Delsarte–Yudin bounds for 40 quaternionic lines on ℍP³ with the Riesz repulsion 1/r^(3/2)

N = 40 lines in quaternionic 4-space act as classical particles. Unit vectors x and y have the distance r = √(1 − |⟨x,y⟩|²). The energy E sums 1/r^(3/2) over all 780 pairs, and E₀ is its minimum.

Bounds are rounded outwards (lower ones down, upper ones up). Gaps come from the printed bounds.

With t = |⟨x,y⟩|², a pair has f(t) = 1/(1 − t)^(3/4). The zonal polynomials of ℍP³ are P₁ = (4t − 1)/3, P₂ = (15t² − 9t + 1)/7, P₃ = (55t³ − 55t² + 15t − 1)/14, P₄ = (1001t⁴ − 1430t³ + 660t² − 110t + 5)/126, … By the addition theorem, each structure factor S_k = 1 + (1/20) Σ_pairs P_k(t) is a sum of squares. For h = Σ c_k P_k,
E = 800 c₀ − 20 h(1) + Σ_pairs (f − h) + 20 Σ_(k≥1) c_k S_k,
so E₀ ≥ 800 c₀ − 20 h(1) if h ≤ f and c₁, c₂, … ≥ 0.

Where should h touch f? The uniform moments are ⟨t^j⟩ = 1/4, 1/12, 1/30, … If S₁ to S_m vanished, a particle's 39 partners would have Σ t^j = 40⟨t^j⟩ − 1 = 9, 7/3, 1/3, … up to j = m. Rule m, the Gauss or Radau quadrature for these sums, puts w partners at each root t of a polynomial. As f's derivatives are nonnegative, its Hermite interpolant there is an h ≤ f. Each has c_k ≥ 0, and proves E₀ ≥ 20 Σ w f. The last column is the rule's own 1 + Σ w P_(m+1)(t), which no real configuration can make negative. All entries are calculated from the unrounded t and w.
m | polynomial | t (w) | f(t) | lower bound | S_(m+1)
1 | 13t − 3 | 3/13 (39) | 1.217 | 949.62 | −0.55
2 | t(27t − 7) | 0 (4.29), 7/27 (34.71) | 1.000, 1.252 | 955.252 | 1.1
At m = 3, 45t² + 36t − 11 has a root outside (0, 1). Rule 2 has S₄ = 1.3, S₅ = 0.77, S₆ = 1.1, S₇ = 0.98, S₈ = 1.0, and nothing negative up to k = 14, so by duality those degrees add nothing.

For an explicit h of degree 2, round the nodes to 0, 0.25, 0.25 (doubled where h is tangent). Calculated unrounded and shown to 6 decimals, f's divided differences are
order 0: 1, 1.240806, 1.240806
order 1: 0.963226, 1.240806
order 2: 1.110322
h = 1 + 0.963226t + 1.110322t(t − 0.25)
= 1 + 0.685645t + 1.110322t²
= 1.263938 + 1.013879 P₁ + 0.51815 P₂.
Here f − h = t(t − 0.25)² f⁽³⁾(ξ)/6 ≥ 0, h(1) = 2.79597 and E₀ ≥ 955.23.

The best of 1000 numerical descents has, numerically, 40 inequivalent sites, with t from 0.001 to 0.347. Its verified energy gives 955.252 ≤ E₀ ≤ 955.777. Random positions average 998.40, so the correlation energy (the amount that the upper bound saves) is 42.62. Relative to the correlation energy, the gap is 14% at degree 1 and 1.2% at 2.

Of the remaining gap of 0.525, Σ (f − h) supplies 92.3% (all shares are uncertified, and from unrounded values). Here the trial's pairs are assigned to the relaxed optimum's nearest shell in t:
r | partners, relaxed | partners, trial | share of gap
0.861 | 34.7 | 34.2 | 62.7%
1.000 | 4.29 | 4.8 | 29.6%
The S_k supply 7.7%. Forbidding P_k at degree 2 adds the last column to the relative gap. A 0 means zero within the solvers' tolerance.
k | c_k | relaxed S_k | trial S_k | share of gap | loss
1 | 1.02 | 0 | 3.1×10⁻⁵ | 0.1% | 411%
2 | 0.530 | 0 | 0.0038 | 7.6% | 13%

No slack term can exceed the gap, so a ground state has every r ≥ 0.52 (by interval bounds on the last f − h; the trial's least is 0.808) and S₁ ≤ 0.525/(20c₁) ≤ 0.026.